Is there a bond in the 7iφ state of an electron and the charges 1.2 and 1?

An electron in ℝ³ has H = −½Δ − 1.2/r_A − 1/r_B in atomic units, with A and B fixed R apart. In ξ = (r_A+r_B)/R and η = (r_B−r_A)/R, the level that becomes 7i in the united atom, 7iφ, has axial angular momentum m = 3, no node in ξ and 3 nodes in η. With its energy E(R), does W = E + 1.2/R have a well, or dip under its limit at infinite R?

Bounds are rounded outwards (lower ones down, upper ones up), with the well's depth rounded down and distances after "good to" up. The percentage comes from the printed numbers.

4fφ, 5gφ, 6hφ and 7iφ never cross, so at large R they end at −9/200 (n = 4 on A), −1/32 (n = 4 on B), −18/625 (n = 5 on A) and −1/50 (n = 5 on B) (in a tie B's state is lower, as it feels the larger neighbour), 7iφ with parabolic numbers n₁ = 0, n₂ = 1. There W ≈ −1/50 − 9/R² + 270/R³ (uncertified), which attracts at long range through the n = 5 state's dipole in the field of charge 1.2.

With E = −2p²/R², 2r_Ar_B(H−E) is the sum of X = −∂(ξ²−1)∂ + 9/(ξ²−1) + p²(ξ²−1) − 2.2Rξ on ξ > 1 and Y = −∂(1−η²)∂ + 9/(1−η²) + p²(1−η²) − 0.2Rη on |η| < 1. X's lowest eigenvalue α and Y's fourth β grow with p and cancel at the level, so 7iφ lies above a trial energy exactly when α + β > 0 there. On Laguerre and Legendre series, X and Y are diagonal plus a sum of squares. Dropping the squares beyond a cut gives exact floors under α and β, and zeroing the coefficients beyond it gives ceilings.
An uncertified scan of the curve suggests three distances, and their energies the trial value W = −0.022, where p² = 0.6R + 0.011R²:
R = 40, p² ≈ 41.600: α ≥ −63 and β ≥ 67, so α + β ≥ 4.
R = 60, p² ≈ 75.600: α ≤ −91.9 and β ≤ 90.7, so α + β ≤ −1.2.
R = 80, p² ≈ 118.40: α ≥ −121 and β ≥ 122, so α + β ≥ 1.
So W is under −0.022 at 60 but above it at 40 and 80, and has a minimum between. Shorter cuts at N Laguerre and L Legendre terms show how many that takes:
N | L | W(40) ≥ | W(60) ≤ | W(80) ≥ | well? | time
2 | 5 | −0.02714 | −0.02007 | −0.05740 | undecided | 6 ms
2 | 7 | −0.02188 | −0.02206 | −0.03295 | undecided | 6 ms
2 | 9 | −0.01981 | −0.02238 | −0.02390 | undecided | 5 ms
3 | 11 | −0.01851 | −0.02248 | −0.02166 | yes | 6 ms
3 | 13 | −0.01851 | −0.02249 | −0.02156 | yes | 5 ms

Closer triples narrow it. W(60) is at least 2.9×10⁻⁵ under W(58) and 1.4×10⁻⁵ under W(62). W(60.2) is at least 3.8×10⁻⁷ under W(60) and 4.6×10⁻⁸ under W(60.4). W(60.28) is at least 1.6×10⁻⁹ under W(60.26) and 2.5×10⁻⁹ under W(60.3). So a minimum lies within 0.02 of 60.28, where W ≤ −0.02249.

Here are more enclosures along 7iφ. The kinetic energy T, and W's slope, which the virial theorem gives as −(W+T)/R from unrounded values, are uncertified.
R | E | W + 1/50 | T | slope
36 | [−0.04936, −0.04935] | [0.00397, 0.00399] | 0.0421 | −0.00072
48 | [−0.04632, −0.04631] | [−0.00132, −0.00131] | 0.0321 | −0.00023
60 | [−0.04250, −0.04249] | [−0.00250, −0.00249] | 0.0227 | −3×10⁻⁶
75 | [−0.03785, −0.03784] | [−0.00185, −0.00184] | 0.0172 | 6.2×10⁻⁵
96 | [−0.03343, −0.03342] | [−0.00093, −0.00092] | 0.0186 | 2.4×10⁻⁵
150 | [−0.02836, −0.02835] | [−0.00036, −0.00035] | 0.0197 | 4.7×10⁻⁶
200 | [−0.02621, −0.02620] | [−0.00021, −0.00020] | 0.0198 | 1.9×10⁻⁶

To cover the gaps between these points, note that the product RE falls as R grows, with slope −T. So a floor under E at R keeps W ≥ −0.0245 inwards as far as (RE + 1.2)/(−0.0245):
E(200) ≥ −0.0263 gives RW ≥ −4.06, good to 166.
E(166) ≥ −0.0276 gives RW ≥ −3.3816, good to 139.
E(139) ≥ −0.0291 gives RW ≥ −2.8449, good to 117.
E(117) ≥ −0.0309 gives RW ≥ −2.4153, good to 99.
E(99) ≥ −0.033 gives RW ≥ −2.067, good to 85.
E(85) ≥ −0.0355 gives RW ≥ −1.8175, good to 75.
E(75) ≥ −0.0379 gives RW ≥ −1.6425, good to 67.1.
E(67.1) ≥ −0.0402 gives RW ≥ −1.49742, good to 61.2.
E(61.2) ≥ −0.0421 gives RW ≥ −1.37652, good to 56.2.
E(56.2) ≥ −0.0438 gives RW ≥ −1.26156, good to 51.5.
E(51.5) ≥ −0.0453 gives RW ≥ −1.13295, good to 46.3.
E(46.3) ≥ −0.0469 gives RW ≥ −0.97147, good to 39.7.
E(39.7) ≥ −0.0486 gives RW ≥ −0.72942, good to 29.8.
E(29.8) ≥ −0.0504 gives RW ≥ −0.30192, good to 13.
E(13) ≥ −0.0502 gives RW ≥ 0.5474, good to 0.
That is 15 steps. W ≥ −0.0229 takes 32 steps (0.2 s). W ≥ −0.02255 takes 78 steps (0.5 s).

So the least W for R ≤ 200 is in [−0.02255, −0.02249], a gap of 2.4% of the depth 0.00249 that comes next. 7iφ is bound by at least 0.00249 hartree (0.067 eV) against −1/50. Multiplying both charges by t, at R/t, multiplies E by t² and the repulsion by t³, so it stays bound for t < 1 + 0.00249×60.28/1.2, which is at least 1.12.